Proving the ground-state spin of a ligand-bridged chain of ions of spin 1, 1/2 and 1 as the hopping varies

The cluster has seven orbitals and nine electrons, with model parameters in eV:
- ions A and C: orbitals d₁ and d₂ at ε = −1.8; U = 4, J = 0.6
- ligands L and M: orbital p at ε = 0; no interaction
- ion B: orbital d₁ at ε = 1; U = 4
Each atom has Σ εᵢnᵢ + U Σ nᵢ↑nᵢ↓, plus Kanamori's (U − 5J/2)nᵢnⱼ − 2J Sᵢ·Sⱼ + J(c†ᵢ↑c†ᵢ↓cⱼ↓cⱼ↑ + h.c.) for each pair of its orbitals. The hopping −t Σσ (c†ᵢσ cⱼσ + h.c.) has t = 1.2 for A(d₁)–L(p), B(d₁)–L(p), B(d₁)–M(p) and C(d₁)–M(p).

Let H(λ) be this Hamiltonian with every hopping multiplied by λ. E(S) is the finite model's lowest energy with nine electrons and total spin S. Which spin is lowest at each point of 1.6 ≤ λ ≤ 2.4?

Lower bounds are rounded down, intervals where the spin is proved are rounded inwards, and those that contain a crossing outwards. Percentages come from the printed intervals.

Values on a grid prove nothing in between, but each E is a minimum of functions linear in λ, and so is concave. It therefore lies above the chord through any two lower bounds, between their points, and below the straight line ⟨H(λ)⟩ of any one trial state, whose slope is that state's hopping energy per unit λ. The lower bounds below come from verified Cholesky factorizations (the numbers of multiplets are 490 for S = 1/2 and 224 for S = 3/2; 0.6 s in all), and the lines from the lowest state at each point, rounded upwards.

λ | E(1/2) ≥ | line above E(1/2) | E(3/2) ≥ | line above E(3/2) | other spins ≥
1.6 | −4.7028 | 1.0159 − 3.5741λ | −4.8093 | 1.1202 − 3.7059λ | −4.1127
2 | −6.2664 | 2.1275 − 4.1969λ | −6.4145 | 2.1292 − 4.2718λ | −5.1164
2.25 | −7.4896 | 4.6507 − 5.3956λ | −7.5126 | 2.613 − 4.5002λ | −5.7826
2.275 | −7.6248 | 4.6974 − 5.4162λ | −7.6253 | 2.6559 − 4.5191λ | −5.8505
2.4 | −8.3079 | 4.9192 − 5.5112λ | −8.1957 | 2.8568 − 4.6051λ | −6.1935

The lines above E(3/2) from λ = 1.6 and 2 meet at λ ≈ 1.783, at a height of −5.4874. The nearest rival chord, under E(1/2), is at −5.4181 there and clears both ends too, so S = 3/2 on that whole interval. Between λ = 2 and 2.25, the chord under E(1/2) minus the line 2.1292 − 4.2718λ above E(3/2) goes from 0.1480 to −0.00725, which gives S = 3/2 from 2 up to 2.238. Between λ = 2.4 and 2.275, the chord under E(3/2) minus the line 4.9192 − 5.5112λ above E(1/2) goes from 0.11198 to −0.00652, which gives S = 1/2 from 2.4 down to 2.282. The points were chosen one at a time, each near the middle of a long stretch that was still open. Using every interval's chords and the lines from its two ends, they decide this much:

point added | proved | share of the range left open
1.6 and 2.4 | S = 3/2 on (1.6, 1.732); S = 1/2 on (2.313, 2.4) | 73%
2 | S = 3/2 on (1.6, 2.177); S = 1/2 on (2.295, 2.4) | 15%
2.25 | S = 3/2 on (1.6, 2.2739); S = 1/2 on (2.2776, 2.4) | 0.46%
2.275 | S = 3/2 on (1.6, 2.2752); S = 1/2 on (2.276, 2.4) | 0.10%

The quartet and the doublet cross somewhere in 2.2752 ≤ λ ≤ 2.2760. At λ = 2.275 their lines' slopes are −4.5191 and −5.4162, so raising λ favours the doublet.